Density-matrix bounds for H₂NNCO as it twists about C–N1, (6e, 6o)

The model geometry is Cs, with these bond lengths in Å: C–O 1.16; C–N1 1.19; N1–N2 1.38; N2–H1, N2–H2 1.02. Angles: C–N1–N2 142°, O–C–N1 164°, H1–N2–N1 108°. Dihedrals: C–N1–N2–H1 121°, O–C–N1–N2 180°. From there the two halves turn rigidly about C–N1, until the dihedral O–C–N1–N2 is θ = 0°, 30°, 60°, 90°, 120°, 150° and 180°. At each point H is the Coulomb Hamiltonian of 6 electrons in the 6 natural orbitals of a singlet CASSCF/cc-pVDZ solution, with 12 inner orbitals kept full. This finite model is defined by its integrals in double precision, and its lower bounds say nothing about the continuum.

Orbitals at 180° (main atomic weights):
1: σ(C–N1); N1 2p 32%, C 2p 26%, N1 2s 22%
2: π(C–N1); N1 2p 73%, C 2p 20%
3: mixed; N1 2p 67%, C 2p 17%
4: π*(C–O, C–N1); C 2p 47%, N1 2p 22%, non-valence 13%
5: π*(C–O, C–N1); C 2p 51%, N1 2p 24%, non-valence 12%
6: σ*(C–N1); C 2s 38%, N1 2s 23%, C 2p 17%

E(θ) is H's lowest singlet eigenvalue, in millihartree (mEh) from −222.751 hartree. The correlation energy will mean its depth below the restricted Hartree–Fock solution of H that is reached from Φ, the closed-shell determinant of these orbitals with most weight in that state. How do the lower bounds hold up along this path, and do MP2 or coupled cluster fall below them?

Energy bounds are rounded outwards (lower ones down, upper ones up), and MP2, CCSD and CCSD(T) energies towards E. The bounds' gaps, and the percentages that follow, come from the printed numbers.

⟨H⟩ is linear in the one- and two-electron density matrices (the moments), so its minimum under conditions that every state obeys is a lower bound, here certified in interval arithmetic. The minimizing moments are called the optimum. With annihilators a, occupations n = a†a and their total N, ⟨B†B⟩ ≥ 0 for any linear combination B of monomials aa (D), a†a† (Q) or a†a (G). For aaa (T1) or a†aa (T2), the three-electron terms cancel in ⟨B†B + BB†⟩ ≥ 0. The moments are spin-invariant, and obey the sum rules ⟨X(N − 6)⟩ = ⟨XS_z⟩ = 0 for X = 1 or a†a.

Full CI gives the trial state Ψ, which is numerically exact, so the gaps below are the lower bounds' own slack.
θ | natural occupations | weight of Φ | correlation energy | E ≤
0° | 1.98 1.96 1.96 0.04 0.04 0.02 | 0.95 | 96.5 | −80.865
30° | 1.98 1.96 1.96 0.04 0.04 0.02 | 0.95 | 96.5 | −81.857
60° | 1.98 1.96 1.96 0.04 0.04 0.02 | 0.95 | 96.3 | −84.619
90° | 1.98 1.96 1.96 0.04 0.04 0.02 | 0.95 | 96.2 | −88.519
120° | 1.98 1.96 1.96 0.04 0.04 0.02 | 0.95 | 96.2 | −92.565
150° | 1.98 1.96 1.96 0.04 0.04 0.02 | 0.95 | 96.2 | −95.618
180° | 1.98 1.96 1.96 0.04 0.04 0.02 | 0.95 | 96.2 | −96.756

Lower bounds, with each gap as a share of the correlation energy:
θ | DQ | DQG | DQG+T1 | DQG+T1+T2
0° | −514 (449%) | −84.56 (3.8%) | −82.91 (2.1%) | −81.244 (0.39%)
30° | −514 (448%) | −85.53 (3.8%) | −83.90 (2.1%) | −82.236 (0.39%)
60° | −516 (448%) | −88.25 (3.8%) | −86.68 (2.1%) | −84.999 (0.39%)
90° | −518 (446%) | −92.10 (3.7%) | −90.59 (2.2%) | −88.902 (0.40%)
120° | −520 (444%) | −96.13 (3.7%) | −94.65 (2.2%) | −92.950 (0.40%)
150° | −523 (444%) | −99.18 (3.7%) | −97.72 (2.2%) | −96.004 (0.40%)
180° | −523 (443%) | −100.32 (3.7%) | −98.86 (2.2%) | −97.142 (0.40%)
mean seconds | 0.1 | 0.2 | 0.3 | 1.8

Next is the DQG optimum, uncertified. An eigenvalue is the least value of a condition's mean square over B with coefficients of norm 1 (– if above −10⁻⁵).
θ | DQG gap | largest difference from Ψ's occupations | T1 eigenvalue | T2 eigenvalue | gap closed by T1
0° | 3.695 | 0.0041 | −0.0030 | −0.0040 | 45%
30° | 3.673 | 0.0036 | −0.0030 | −0.0041 | 44%
60° | 3.631 | 0.0034 | −0.0031 | −0.0042 | 43%
90° | 3.581 | 0.0033 | −0.0033 | −0.0043 | 42%
120° | 3.565 | 0.0033 | −0.0034 | −0.0043 | 42%
150° | 3.562 | 0.0035 | −0.0035 | −0.0045 | 41%
180° | 3.564 | 0.0036 | −0.0035 | −0.0045 | 41%

At 0°, where the DQG gap is largest in mEh, Ψ has the leading weights |222000⟩ 0.953, |211110⟩ 0.013, |220200⟩ 0.010 (digits are occupations of that point's natural orbitals, in order). The DQG optimum violates T1, for example on orbitals 1 [σ(C–N1)], 3 [mixed], 4 [π*(C–O, C–N1)] and 6 [σ*(C–N1)]. Take B₁ = a₆↓a₄↑a₁↑ and B₂ = a₄↓a₄↑a₃↑ (braces are anticommutators).
rounded mean of | Ψ | DQG
{B₁†, B₁} = n₁↑n₄↑n₆↓ + (1−n₁↑)(1−n₄↑)(1−n₆↓) = 1 − n₁↑ − n₄↑ − n₆↓ + n₁↑n₄↑ + n₁↑n₆↓ + n₄↑n₆↓ | 0.0057 | 0.0044
{B₂†, B₂} = n₃↑n₄↑n₄↓ + (1−n₃↑)(1−n₄↑)(1−n₄↓) | 0.0008 | 0.0001
{B₁†, B₂} = [n₄↑ + (1−n₄↑)]a†₁↑a†₆↓a₄↓a₃↑ = a†₁↑a†₆↓a₄↓a₃↑ | −0.0009 | −0.0020
In the last column the cross term's size exceeds the Cauchy–Schwarz limit √(0.0044×0.0001) = 0.0007. For B = B₁ + 2B₂, ⟨B†B + BB†⟩ = 0.0044 + 4×0.0001 − 4×0.0020 = −0.0032, against 0.0053 in Ψ. Alone, this 2×2 block gives E ≥ −84.54, closing 0.5% of the gap.

That optimum also violates T2, for example on orbitals 1 [σ(C–N1)], 5 [π*(C–O, C–N1)] and 6 [σ*(C–N1)]. For B = a†₅↓a₆↑a₁↑, {B†, B} = n₁↑(1−n₅↓)n₆↑ + (1−n₁↑)n₅↓(1−n₆↑) = n₅↓ − n₁↑n₅↓ + n₁↑n₆↑ − n₅↓n₆↑ has the mean 0.0010 in Ψ, but −0.0004 in that optimum. Alone, this inequality gives E ≥ −84.54, closing 0.5% of the gap.

At 180°, Ψ has the leading weights |222000⟩ 0.953, |211110⟩ 0.013, |220200⟩ 0.011. The DQG optimum violates T2, for example on orbitals 1 [σ(C–N1)], 5 [π*(C–O, C–N1)] and 6 [σ*(C–N1)]. Take B₁ = a†₆↓a₅↑a₁↑ and B₂ = a†₅↓a₆↑a₁↑.
rounded mean of | Ψ | DQG
{B₁†, B₁} = n₁↑n₅↑(1−n₆↓) + (1−n₁↑)(1−n₅↑)n₆↓ = n₆↓ + n₁↑n₅↑ − n₁↑n₆↓ − n₅↑n₆↓ | 0.0182 | 0.0186
{B₂†, B₂} = n₁↑(1−n₅↓)n₆↑ + (1−n₁↑)n₅↓(1−n₆↑) | 0.0010 | −0.0003
{B₁†, B₂} = −[n₁↑ + (1−n₁↑)]a†₅↑a†₅↓a₆↓a₆↑ = −a†₅↑a†₅↓a₆↓a₆↑ | −0.0025 | −0.0036
The last column's −0.0003 for B₂ is already impossible, and the cross term makes it worse. For B = B₁ + 4B₂, ⟨B†B + BB†⟩ = 0.0186 − 16×0.0003 − 8×0.0036 = −0.0150, against 0.0142 in Ψ. Alone, this 2×2 block gives E ≥ −100.28, closing 1.1% of the gap.

That optimum also violates T1, for example on orbitals 2 [π(C–N1)], 5 [π*(C–O, C–N1)] and 6 [σ*(C–N1)]. Take B₁ = a₆↓a₆↑a₅↑ and B₂ = a₅↑a₂↓a₂↑.
rounded mean of | Ψ | DQG
{B₁†, B₁} = n₅↑n₆↑n₆↓ + (1−n₅↑)(1−n₆↑)(1−n₆↓) = 1 − n₅↑ − n₆↑ − n₆↓ + n₅↑n₆↑ + n₅↑n₆↓ + n₆↑n₆↓ | 0.9710 | 0.9721
{B₂†, B₂} = n₂↑n₂↓n₅↑ + (1−n₂↑)(1−n₂↓)(1−n₅↑) | 0.0009 | 0.0000
{B₁†, B₂} = [n₅↑ + (1−n₅↑)]a†₆↑a†₆↓a₂↓a₂↑ = a†₆↑a†₆↓a₂↓a₂↑ | −0.0181 | −0.0308
In the last column B₂ has a mean square of about zero, which by Cauchy–Schwarz leaves no room for such a cross term. For B = B₁ + 20B₂, ⟨B†B + BB†⟩ = 0.9721 + 400×0.0000 − 40×0.0308 = −0.2599, against 0.6070 in Ψ. Alone, this 2×2 block gives E ≥ −100.30, closing 0.6% of the gap.

MP2, CCSD (iterated from the CISD amplitudes) and CCSD(T) are floating-point values for the same H, on the restricted Hartree–Fock solution that Φ relaxes to.
θ | HOMO–LUMO gap (hartree) | MP2 | CCSD | CCSD(T)
0° | 0.91 | −73.7 | −79.74 | −80.32
30° | 0.91 | −74.7 | −80.73 | −81.31
60° | 0.92 | −77.5 | −83.49 | −84.07
90° | 0.94 | −81.4 | −87.39 | −87.97
120° | 0.94 | −85.5 | −91.43 | −92.01
150° | 0.94 | −88.6 | −94.47 | −95.06
180° | 0.94 | −89.8 | −95.60 | −96.20
All the values shown lie above the upper bounds, and so above E.

One point's lower bound and another's upper bound enclose E(0°) − E(180°), which the trial energies put at 15.891.
conditions | at least | at most | width over that
DQG | −84.56 − (−96.756) = 12.196 | −80.865 − (−100.32) = 19.455 | 46%
DQG+T1 | −82.91 − (−96.756) = 13.846 | −80.865 − (−98.86) = 17.995 | 26%
DQG+T1+T2 | −81.244 − (−96.756) = 15.512 | −80.865 − (−97.142) = 16.277 | 4.8%
DQG+T1+T2 proves that 180° is the lowest of these points in this orbital space, whereas DQG+T1 cannot rule out 150°.